Chiral Rabi model with a cross-Kerr term: sixth level of a sector

A doublet (σz = ±1, σ₊ = σ₋† = |↑⟩⟨↓|) couples to untruncated oscillators a and b. In units of a's quantum,
H = a†a + b†b + 0.1σz + 0.1a†a b†b + 0.6(aσ₊ + a†σ₋) + 0.6(b†σ₊ + bσ₋).
Enclose the sixth-lowest eigenvalue E among the states that H connects to |1,0,↑⟩ (one quantum in a, none in b).

Bounds are rounded outwards (lower ones down, upper ones up). Gaps come from the printed numbers.

bσ₋ annihilates |1,0,↑⟩, and a†σ₋ and b†σ₊ alternately generate |1,0,↑⟩, |2,0,↓⟩, |2,1,↑⟩, |3,1,↓⟩, |3,2,↑⟩, …. In this chain d(n) = ⟨n|H|n⟩ and β(n) = ⟨n−1|H|n⟩², counting sites from 0.
|j+1,j,↑⟩: d(2j) = (j+1) + j + 0.1 + 0.1j(j+1) = 0.1j² + 2.1j + 1.1, β(2j) = 0.36j.
|j+2,j,↓⟩: d(2j+1) = (j+2) + j − 0.1 + 0.1j(j+2) = 0.1j² + 2.2j + 1.9, β(2j+1) = 0.36(j+2).
Thus d = 1.1, 1.9, 3.3, 4.2, 5.7, 6.7, 8.3, 9.4, … and β = 0, 0.72, 0.36, 1.08, 0.72, 1.44, 1.08, 1.8, ….

For any weight q > 0, a link can lower the energy by at most qψ(n)² + (β/q)ψ(n−1)², by a completed square. So H ≥ diag R, with R(n) = d(n) − q(n) − β(n+1)/q(n+1) and q(0) = 0. For the tail, q(2j) = 0.8j and q(2j+1) = 0.4(j+2) give
R(2j) = 0.1j² + 2.1j + 1.1 − 0.8j − 0.9 = 0.1j² + 1.3j + 0.2,
R(2j+1) = 0.1j² + 2.2j + 1.9 − 0.4(j+2) − 0.45 = 0.1j² + 1.8j + 0.65.
Beyond site 10, R(n) ≥ R(12) = 11.6 ≥ x = 6.825, so there the pivots of H − x, eliminated inwards by p(n) = d(n) − x − β(n+1)/p(n+1), are at least q(n). From q(11) = 2.8, rounding down:
p(10): 7.275 − 2.52/2.8 → 6.375
p(9): 5.475 − 1.8/6.375 → 5.192
p(8): 4.275 − 2.16/5.192 → 3.858
p(7): 2.575 − 1.44/3.858 → 2.201
p(6): 1.475 − 1.8/2.201 → 0.657
p(5): −0.125 − 1.08/0.657 → −1.769
p(4): −1.125 + 1.44/1.769 → −0.311
p(3): −2.625 + 0.72/0.311 → −0.31
p(2): −3.525 + 1.08/0.31 → −0.042
p(1): −4.925 + 0.36/0.042 → 3.646
p(0): −5.725 − 0.72/3.646 → −5.923
With five negative pivots, Sylvester's law of inertia allows at most five levels below x, so E ≥ 6.825.

Cutting the chain after site 10 can only raise each level (Ritz). At x = 6.827, rounding up:
p(10): 7.273 → 7.273
p(9): 5.473 − 1.8/7.273 → 5.226
p(8): 4.273 − 2.16/5.226 → 3.86
p(7): 2.573 − 1.44/3.86 → 2.2
p(6): 1.473 − 1.8/2.2 → 0.655
p(5): −0.127 − 1.08/0.655 → −1.775
p(4): −1.127 + 1.44/1.775 → −0.315
p(3): −2.627 + 0.72/0.315 → −0.341
p(2): −3.527 + 1.08/0.341 → −0.359
p(1): −4.927 + 0.36/0.359 → −3.924
p(0): −5.727 + 0.72/3.924 → −5.543
Six are negative, so E < 6.827.

Likewise, with more digits and enough sites to converge, for levels 1 to 7:
level | uncoupled | lower | upper
1 | 1.1 | 0.5178 | 0.5179
2 | 1.9 | 2.0808 | 2.0809
3 | 3.3 | 2.8769 | 2.8770
4 | 4.2 | 4.3401 | 4.3402
5 | 5.7 | 5.3477 | 5.3478
6 | 6.7 | 6.8253 | 6.8254
7 | 8.3 | 7.9888 | 7.9889
Levels 2 and 3 stay at least 0.796 apart.

Levels 5 to 7 have the mean spacing D ≈ 1.32. Each row is a separate certificate, whose pivots keep more digits than the worked ones.
last site kept | lower (pivots) | upper (chain cut there) | gap/D | time
5 | 5.00 (tail) | 7.58 | 2.0 | 3 ms
6 | 6.79 | 7.10 | 0.23 | 4 ms
7 | 6.814 | 6.869 | 0.042 | 3 ms
9 | 6.82516 | 6.82562 | 3.5e-4 | 4 ms
10 | 6.825340 | 6.825377 | 2.8e-5 | 4 ms
12 | 6.825365555 | 6.825365582 | 2.0e-8 | 4 ms
(tail): set by the least R further out.

The uncertified eigenvector's largest weights are 36% on |4,3,↑⟩, 31% on |3,2,↑⟩ and 14% on |4,2,↓⟩, with ⟨a†a⟩ ≈ 3.79, ⟨b†b⟩ ≈ 2.47 and ⟨σz⟩ ≈ 0.365.